19 particles with the inverse-cube repulsion 1/r³ in a periodic 2D cell

19 identical classical particles lie in a periodic cell of area 19, which is a square. They and their images interact by v(r) = 1/r³. Enclose e₀, the least value of the energy per particle e.

Bounds, including those on the frustration, are rounded outwards (lower ones down, upper ones up). Gaps come from the printed bounds.

The edges are 4.359, 4.359, and the wave exp(2πik·x) with indices (n₁ n₂) has k² = q/19, where q = n₁² + n₂². Take Ewald's split v = s + w with s = ∫ exp(−τr²) τ^(1/2) dτ/Γ(3/2) over τ > π, and let a hat denote the Fourier transform. Then e = b + ½ Σ s(r) + ½ Σ m ŵ(k). The first sum is over a particle's partners and images, averaged over particles, and the second over k ≠ 0, with m = |Σ exp(2πik·x)|²/361. The constant is b = [ŵ(0) − w(0)]/2 = 4.1888. Both sums are nonnegative, so e₀ ≥ 4.188.

A Bravais lattice fits if its reciprocal basis has integer indices with determinant ±19. The best found are:
basis | q | first three r (partners) | ½ Σ s | ½ Σ m ŵ | e, at most
(1 4) (4 −3) | 17, 25 | 0.946 (2), 1.147 (2), 1.17 (2) | 0.2045 | 0.1274 | 4.521
(3 2) (2 −5) | 13, 29 | 0.827 (2), 1.235 (2), 1.338 (2) | 0.425 | 0.231 | 4.845
(1 3) (6 −1) | 10, 37 | 0.725 (2), 1.395 (2), 1.451 (2) | 0.913 | 0.433 | 5.54
(1 2) (8 −3) | 5, 73 | 0.513 (2), 1.026 (2), 1.539 (2) | 4.875 | 1.529 | 10.60
The best of 304 numerical descents is lower by 0.023. A particle's nearest partners average 0.74 at 0.96–0.97, 1.37 at 1.00–1.02, 0.63 at 1.03–1.04, 0.42 at 1.06, 0.42 at 1.08–1.09 and 1.16 at 1.11–1.14, and its verified energy gives e₀ ≤ 4.498.

Following Delsarte and Yudin, move a function g(x) = Σ g_k cos(2πk·x)/19 from the first sum to the second. Both stay nonnegative if g lies below s summed over images and g_k ≥ −ŵ(k), and the bound rises by [g₀ − g(0)]/2. Linear programs find g, and Taylor bounds on boxes prove the inequality. Gaps are relative to the 0.309 between b and the upper bound. Unused waves have g_k = 0, so their ½ Σ m ŵ is dropped, which is listed for the best trial on the same scale. The relaxed (dual) optimum can give an unused wave an impossible m ≤ −0.002, and the first with k² < 5.5 is named.
q up to | waves | lower bound | gap | dropped | violated | seconds
5 | 20 | 4.236 | 85% | 38% | m(2 2) = −0.71 | 0.1
10 | 36 | 4.309 | 61% | 38% | m(3 2) = −0.28 | 0.1
20 | 68 | 4.401 | 31% | 6.9% | m(5 2) = −0.15 | 0.2
41 | 136 | 4.456 | 14% | under 0.1% | m(6 3) = −0.15 | 0.3
61 | 192 | 4.459 | 13% | under 0.1% | m(8 1) = −0.045 | 0.3
90 | 292 | 4.459 | 13% | under 0.1% | m(9 4) = −0.13 | 0.3
So 4.459 ≤ e₀ ≤ 4.498.

Some waves of the best certificate, with m averaged over those related by symmetry (uncertified; 0 means zero within the solvers' tolerance):
indices | number | q | k | ŵ | ŵ + g_k | m, relaxed | m, trial
(1 0) | 4 | 1 | 0.229 | 5.53 | 6.08 | 0 | 7×10⁻⁵
(1 1) | 4 | 2 | 0.324 | 3.70 | 4.10 | 0 | 0.0002
(2 0) | 4 | 4 | 0.459 | 1.96 | 2.16 | 0 | 2×10⁻⁵
(2 1) | 8 | 5 | 0.513 | 1.48 | 1.58 | 0 | 0.00068
(2 2) | 4 | 8 | 0.649 | 0.688 | 0.627 | 0 | 1×10⁻⁵
(3 0) | 4 | 9 | 0.688 | 0.542 | 0.471 | 0 | 2×10⁻⁵
(3 1) | 8 | 10 | 0.725 | 0.429 | 0.342 | 0 | 8×10⁻⁵
(3 2) | 8 | 13 | 0.827 | 0.219 | 0.115 | 0 | 0.0014
(4 0) | 4 | 16 | 0.918 | 0.115 | 0.0082 | 0 | 0.0034
(4 1) | 8 | 17 | 0.946 | 0.0935 | 0.0058 | 0 | 0.039
(3 3) | 4 | 18 | 0.973 | 0.0760 | 0 | 0.11 | 0.13
(4 2) | 8 | 20 | 1.026 | 0.0504 | 0 | 0.30 | 0.29
(4 3) | 8 | 25 | 1.147 | 0.0186 | 0 | 0.16 | 0.10
(5 0) | 4 | 25 | 1.147 | 0.0186 | 0 | 0.41 | 0.19
(5 1) | 8 | 26 | 1.170 | 0.0153 | 0 | 0.059 | 0.073
(5 2) | 8 | 29 | 1.235 | 0.00852 | 0.0083 | 0 | 0.043
(4 4) | 4 | 32 | 1.298 | 0.00479 | 0.012 | 0 | 0.00073
(6 2) | 8 | 40 | 1.451 | 0.00106 | 0.014 | 0 | 0.081
Over all waves, and from unrounded values, the trial's ½ Σ (ŵ + g_k) m is 51% of the gap, with 12% from (6 2), and its pairs' s − g is the rest.

The infinite triangular crystal has e = 4.4464. This cell provably frustrates it, by between 0.012 and 0.052 per particle.